A lower bound from overlapping impurity models for a C₂₂H₁₂ hydrocarbon with two pentagons and four hexagons in the Hubbard model

The molecule is C₂₂H₁₂, with the SMILES C1=Cc2c3ccccc3c3c4c(c5ccccc5c1c24)C=C3. Its 22 carbons, numbered in that order, have one π orbital each, and the 27 bonds are 1–2–…–20, 21–22, 1–19, 3–20, 4–9, 10–22, 11–20, 12–21 and 13–18. The Hamiltonian is H = −t Σ hᵢⱼ + U Σ nᵢ↑nᵢ↓, where hᵢⱼ = Σσ (c†ᵢσ cⱼσ + h.c.) hops along a bond. Here t = 1 and U = 2, so energies are in units of t.

We bound E₀, the lowest energy of this finite lattice model with 22 π electrons, by writing H as small impurity models plus free electrons.

Bounds are rounded outwards (lower ones down, upper ones up). Gaps and their percentages come from the printed numbers.

The Hückel levels are −2.660, −2.228, −2.034, −1.855, −1.360, −1.303, −1 (three times), −0.618, −0.320, −0.186, 0.855, 1 (three times), 1.618, 1.660, 1.775, 1.806, 2.303 and 2.549, so 22 free electrons close a shell below a gap of 0.134. The best determinant found, which breaks spin symmetry with |n↑ − n↓| up to 0.37, gives −19.876 and a matrix-product state of bond dimension 320 gives E₀ ≤ −21.173. The difference, 1.297, serves as the correlation energy.

Let P be the spin-summed density matrix of free electrons at a temperature τ. For τ = 0.5, the best of seven tried for single atoms, the chemical potential is −0.04 and the occupations, each rounded from its full value, are 1.99, 1.98, 1.96, 1.95, 1.87, 1.85, 1.75 (×3), 1.52, 1.28, 1.15, 0.29, 0.22 (×3), 0.07, 0.06, 0.05 (×2), 0.02 and 0.01. In P, atom i is tied to just one other orbital, its bath fᵢ ∝ Σ Pᵢⱼcⱼ over j ≠ i. Since 2n↑n↓ = (n − 1)² + (n − 1), we take from H, for each atom, the two-orbital piece (nᵢ − 1)² − vΣσ(c†ᵢσfᵢσ + h.c.) + a(nᵢ − 1) + b(Σσ f†ᵢσfᵢσ − 1), with fᵢ normalized. What remains has no interaction, and the lowest energies of all the parts add up to a lower bound, although the fᵢ overlap. A piece's lowest energy is taken over all electron numbers. Below, fᵢ is row i of 100P, rounded and without its smallest entries, for the first of the equivalent atoms; v, a and b are tuned; and the slack is the piece's mean in the symmetry-averaged trial state less its bound.

atoms | fᵢ ∝ | v | a | b | energy ≥ | slack
1, 2, 21, 22 | 58c₂ + 51c₁₉ − 7c₄ − 7c₁₇ − 7c₂₀ − 6c₃ − 5c₁₁ − 5c₁₃ + 3c₁₅ | 0.42 | 0.33 | 0.33 | −0.4830 | 0.089
3, 10, 12, 19 | 51c₂ + 46c₂₀ + 45c₄ − 11c₁₀ − 7c₁₉ − 6c₁ − 6c₆ − 5c₁₈ − 3c₈ − 3c₁₂ | 0.49 | 0.37 | 0.4 | −0.6004 | 0.101
4, 9, 13, 18 | 52c₅ + 47c₉ + 45c₃ − 15c₇ − 11c₁₁ − 7c₁ − 5c₁₉ − 5c₂₂ | 0.51 | 0.3 | 0.29 | −0.6360 | 0.074
5, 8, 14, 17 | 58c₆ + 52c₄ − 17c₈ − 7c₂ − 5c₂₀ − 3c₁₀ | 0.47 | 0.22 | 0.2 | −0.5648 | 0.061
6, 7, 15, 16 | 58c₅ + 57c₇ − 15c₉ − 6c₃ + 3c₁₁ + 3c₂₂ | 0.47 | 0.25 | 0.25 | −0.5648 | 0.060
11, 20 | 48c₂₀ + 46c₁₀ + 46c₁₂ − 11c₄ − 11c₁₈ − 7c₂₁ − 7c₂₂ − 5c₁ − 5c₂ − 5c₈ − 5c₁₄ + 3c₆ + 3c₁₆ | 0.49 | 0.31 | 0.33 | −0.6003 | 0.091

The 22 pieces add up to at least −12.5966. H's one-body matrix less theirs has eigenvalues e = −2.331, −1.778, −1.737, −1.365, −0.945 (twice), −0.800, −0.636, −0.599, −0.406, −0.373, −0.372 (three times), −0.368, −0.343, −0.192, −0.132, −0.114, 0.048, 0.457 and 0.637, and the remainder is Σ e(n − 1) over those orbitals. With 22 electrons Σ e(n − 1) is at least −10.793, so E₀ ≥ −10.793 − 12.5966 = −23.3896. The 22 pieces' slacks add up to 1.722, which is 78% of the 2.2166 between this and the upper bound. The pieces take so much hopping that the gap at the Fermi level shrinks from 0.134 to almost nothing in the remainder.

With P unrounded, τ sets how far the baths reach. A piece can also be a bond with its baths (orthogonalized to it and each other), any one-body terms and tuned shares of U. Each bound is found and verified in about 0.1 s for atoms and 0.9 s for bonds, and gaps are shares of the correlation energy.

τ | neighbours' share of Σ Pᵢⱼ², i ≠ j | E₀ ≥ from 22 atoms | gap | E₀ ≥ from 27 bonds | gap
0.1 | 88% | −23.970 | 216% | −22.528 | 104%
0.2 | 90% | −23.513 | 180% | −22.472 | 100%
0.3 | 91% | −23.397 | 171% | −22.379 | 93%
0.5 | 95% | −23.367 | 169% | −22.252 | 83%
0.7 | 97% | −23.452 | 176% | −22.252 | 83%
1 | 99% | −23.697 | 195% | −22.332 | 89%
2 | 99.9% | −24.198 | 233% | −22.495 | 102%

At τ = 0.5, the 42 connected triples with their baths (up to six orbitals, 40 s) give E₀ ≥ −21.739, a gap of 44%. Without baths, the bounds and gaps are −30.651 (731%) for atoms, −28.280 (548%) for bonds, −25.375 (324%) for triples and −23.444 (175%) for connected sets of four. At best, −21.739 ≤ E₀ ≤ −21.173. At other U, the best of those temperatures give:

U | best determinant | E₀ ≤ | τ | E₀ ≥ from atoms | gap | τ | E₀ ≥ from bonds | gap
1 | −25.248 | −25.592 | 0.3 | −26.583 | 288% | 0.3 | −26.139 | 159%
4 | −11.783 | −14.566 | 1 | −18.420 | 138% | 1 | −16.274 | 61%
8 | −6.151 | −8.199 | 2 | −12.074 | 189% | 2 | −9.662 | 71%